The spin of five strongly repelling electrons on a seven-site cluster with nine bonds

The seven sites have one orbital each, and the nine bonds are 1–2–…–7, 1–7, 2–4 and 2–5. The Hamiltonian is H = −t Σ hᵢⱼ + U Σ nᵢ↑nᵢ↓, where hᵢⱼ = Σσ (c†ᵢσ cⱼσ + h.c.) hops along a bond. Here t = 1, so energies are in units of t.

This finite Hubbard model holds five electrons, and E(S) is its lowest energy with total spin S. Which spin does the ground state have at large U, and from which U on can that be proved?

Each U that suffices for the proof is rounded up, as are bounds marked ≤. Ratios come from the printed numbers.

The one-electron levels are −2.8162, −1.3666, −0.6927, 0.2256, 1, 1.7555 and 1.8944. The fully polarized state fills the lowest five, for an energy of −3.6499 at any U. Let T be the hopping, P project on states with no doubly occupied site, and Q = 1 − P. At U = ∞ only PTP is left.

S | multiplets in P | in Q | lowest of T | lowest of PTP
1/2 | 105 | 385 | −9.0583 | −4.22443
3/2 | 84 | 140 | −7.4661 | −4.25037
5/2 | 21 | 0 | −3.6499 | −3.64992

The quartet wins at U = ∞, and since that state feels no repulsion, its energy E* ≈ −4.25037 is an upper bound at every U. For another spin, let γ be the height of PTP above E*, and κ the depth of T below E*, so that Q(H − E*)Q ≥ U − κ. With B = QTP, the Schur complement shows that this spin lies above E* once U > κ + ‖B(PTP − E*)⁻¹B†‖, and more crudely once U > κ + ‖B‖²/γ. For S = 1/2 the crude value is about 4.8079 + 19.074/0.02594. Keeping all of QHQ gives the exact U at which the spin passes E*. Each value is rounded up and verified (0.1 s in all), and covers every larger U. S = 5/2 has no states in Q, and stays above E*.

S | κ | γ | ‖B‖² | U that suffices: crude | with the resolvent | with all of QHQ
1/2 | 4.8079 | 0.02594 | 19.074 | 741 | 552 | 545

So the ground state is a quartet for every U ≥ 545. The crude test asks for 1.36 times that, and the resolvent for 1.01 times. The quartet's own energy is lower at finite U, and an upper bound found at one U holds for all smaller U. Using it in place of E* extends the proof a step at a time.

from U | E(3/2) ≤ | first other spin to reach it | proved down to U
545 | −4.2711 | 1/2 | 305
305 | −4.2874 | 1/2 | 227
227 | −4.3000 | 1/2 | 190
190 | −4.3096 | 1/2 | 169
169 | −4.3169 | 1/2 | 156
156 | −4.3225 | 1/2 | 147
147 | −4.3268 | 1/2 | 141

Together these prove S = 3/2 for all U ≥ 141, and one more step would gain under 3%. Uncertified values of E(S) − E*, for the spins that depend on U, are:

U | S = 1/2 | S = 3/2
10 | −1.318 | −0.959
20 | −0.697 | −0.527
50 | −0.267 | −0.221
100 | −0.119 | −0.112
200 | −0.045 | −0.056
500 | −0.002 | −0.023
1000 | 0.012 | −0.011

Other electron numbers N < 7 go the same way. Near ties at U = ∞ are left undecided.

N | E* | other S | κ | γ | ‖B‖² | U with the resolvent | with all of QHQ
2 | −4.5594 (S = 0) | 1 | −0.3766 | 0.3766 | 0.00 | 0 | 0
3 | −5.2509 (S = 1/2) | 3/2 | −0.3754 | 0.3754 | 0.00 | 0 | 0
4 | −5.3414 (S = 1) | 0 | 3.0242 | 0.1449 | 18.55 | 82.9 | 77
4 | the same | 2 | −0.6915 | 0.6915 | 0.00 | 0 | 0
6 | −2.586 (S = 0 or 1, within 0.01) | – | – | – | – | – | –